An SU(N) antiferromagnet on a graph of six sites and twelve bonds

Each site has one of N colours A, B, …, and Pᵢⱼ swaps two sites. Enclose the lowest eigenvalue E₀ of
  (a) H = P₁₂ + P₁₃ + P₁₄ + P₂₃ + P₂₄ + P₂₅ + P₂₆ + P₃₄ + P₃₅ + P₃₆ + P₄₅ + P₄₆, with N = 3
  (b) H = P₁₂ + P₁₃ + P₁₄ + P₂₃ + P₂₄ + P₂₅ + P₂₆ + P₃₄ + P₃₅ + P₃₆ + P₄₅ + P₄₆, with N = 4
  (c) H = P₁₂ + 2P₁₃ + 2P₁₄ + 2P₂₃ + 2P₂₄ + P₂₅ + P₂₆ + P₃₄ + 2P₃₅ + 2P₃₆ + 2P₄₅ + 2P₄₆, with N = 4

Bounds are rounded outwards (lower ones down, upper ones up). Percentages come from the rounded numbers as printed.

(a) Each swap is ±1, so E₀ ≥ −12. A group of sites is classified by Young diagrams of at most N rows, written by their row lengths. The sum of the swaps of a new site with the group equals the content of the new box, its column minus its row (Jucys and Murphy). Too few colours forbid the lowest contents. All the swaps within a group add up to the sum of its contents. The swaps of two new sites with a group add up to their two contents minus their own swap, which must be 1 if their boxes share a row and −1 if they share a column. Split H into the left sides of
  P₂₅ + P₃₅ + P₄₅ + P₂₆ + P₃₆ + P₄₆ ≥ −3: adding 5 and 6 to {2, 3, 4} gives at least 1 + 2 − 1 from (1, 1, 1), 0 − 2 − 1 from (2, 1), −1 + 0 − 1 from (3)
  P₁₂ + P₁₃ + P₁₄ + P₂₃ + P₂₄ + P₃₄ ≥ −2: the narrowest diagram has contents 0, −1, −2, 1
So E₀ ≥ −5.

For an upper bound, take the antisymmetric states of colours ABC on sites 1, 2 and 3; ABC on sites 4, 5 and 6. A swap is −1 within a group, and between groups its mean is the chance that the two colours agree. So ⟨H⟩ = −1 − 1 + 1/3 − 1 + 1/3 + 1/3 + 1/3 + 1/3 + 1/3 + 1/3 − 1 − 1 = −8/3 ≤ −2.6666.

Hence −5 ≤ E₀ ≤ −2.6666, a gap of 35% of the trial energy's depth below the spectrum's mean (at 4). Numerically (uncertified) E₀ ≈ −3.0000, so the lower bound has 86% of the slack.

(b) Each swap is ±1, so E₀ ≥ −12. Split H into the left sides of
  (1/2)(P₁₂ + P₂₃ + P₂₅ + P₂₆ + P₁₄ + P₃₄ + P₄₅ + P₄₆) ≥ −2: adding 2 and 4 to {1, 3, 5, 6} gives at least 1 + 2 − 1 from (1, 1, 1, 1), 0 − 3 − 1 from (2, 1, 1), −2 − 1 − 1 from (2, 2), −2 − 3 + 1 from (3, 1), −1 + 0 − 1 from (4)
  (1/2)(P₁₂ + P₂₄ + P₂₅ + P₂₆ + P₁₃ + P₃₄ + P₃₅ + P₃₆) ≥ −2: adding 2 and 3 to {1, 4, 5, 6} gives at least 1 + 2 − 1 from (1, 1, 1, 1), 0 − 3 − 1 from (2, 1, 1), −2 − 1 − 1 from (2, 2), −2 − 3 + 1 from (3, 1), −1 + 0 − 1 from (4)
  (1/2)(P₁₃ + P₂₃ + P₃₅ + P₃₆ + P₁₄ + P₂₄ + P₄₅ + P₄₆) ≥ −2: adding 3 and 4 to {1, 2, 5, 6} gives at least 1 + 2 − 1 from (1, 1, 1, 1), 0 − 3 − 1 from (2, 1, 1), −2 − 1 − 1 from (2, 2), −2 − 3 + 1 from (3, 1), −1 + 0 − 1 from (4)
The shared terms add up: 1/2 + 1/2 = 1 for P₁₂, P₂₃, P₂₅, P₂₆, P₁₄, P₃₄, P₄₅, P₄₆, P₂₄, P₁₃, P₃₅, P₃₆. So E₀ ≥ −6.

For an upper bound, take the antisymmetric states of colours ABCD on sites 1, 2, 4 and 5; AD on sites 3 and 6. So ⟨H⟩ = −1 + 1/4 − 1 + 1/4 − 1 − 1 + 1/4 + 1/4 + 1/4 − 1 − 1 + 1/4 = −9/2 = −4.5.

Hence −6 ≤ E₀ ≤ −4.5, a gap of 20% of the trial energy's depth below the spectrum's mean (at 3). Numerically E₀ ≈ −6.0000, so the upper bound has all of the slack.

(c) Each swap is ±1, so E₀ ≥ −20. Split H into the left sides of
  (1/2)(P₁₂ + P₂₃ + P₂₅ + P₂₆ + P₁₄ + P₃₄ + P₄₅ + P₄₆) ≥ −2: adding 2 and 4 to {1, 3, 5, 6} gives at least 1 + 2 − 1 from (1, 1, 1, 1), 0 − 3 − 1 from (2, 1, 1), −2 − 1 − 1 from (2, 2), −2 − 3 + 1 from (3, 1), −1 + 0 − 1 from (4)
  (1/2)(P₁₂ + P₂₄ + P₂₅ + P₂₆ + P₁₃ + P₃₄ + P₃₅ + P₃₆) ≥ −2: adding 2 and 3 to {1, 4, 5, 6} gives at least 1 + 2 − 1 from (1, 1, 1, 1), 0 − 3 − 1 from (2, 1, 1), −2 − 1 − 1 from (2, 2), −2 − 3 + 1 from (3, 1), −1 + 0 − 1 from (4)
  (3/2)(P₁₃ + P₂₃ + P₃₅ + P₃₆ + P₁₄ + P₂₄ + P₄₅ + P₄₆) ≥ −6: adding 3 and 4 to {1, 2, 5, 6} gives at least 1 + 2 − 1 from (1, 1, 1, 1), 0 − 3 − 1 from (2, 1, 1), −2 − 1 − 1 from (2, 2), −2 − 3 + 1 from (3, 1), −1 + 0 − 1 from (4)
Here 1/2 + 1/2 = 1 for P₁₂, P₂₅, P₂₆, P₃₄; 1/2 + 3/2 = 2 for P₂₃, P₁₄, P₄₅, P₄₆, P₂₄, P₁₃, P₃₅, P₃₆. So E₀ ≥ −10.

For an upper bound, take the antisymmetric states of colours ABCD on sites 1, 2, 3 and 4; AB on sites 5 and 6. So ⟨H⟩ = −1 + 2·(−1) + 2·(−1) + 2·(−1) + 2·(−1) + 1/4 + 1/4 − 1 + 2·(1/4) + 2·(1/4) + 2·(1/4) + 2·(1/4) = −15/2 = −7.5.

Hence −10 ≤ E₀ ≤ −7.5, a gap of 20% of the trial energy's depth below the spectrum's mean (at 5). Numerically E₀ ≈ −10.0000, so the upper bound has all of the slack.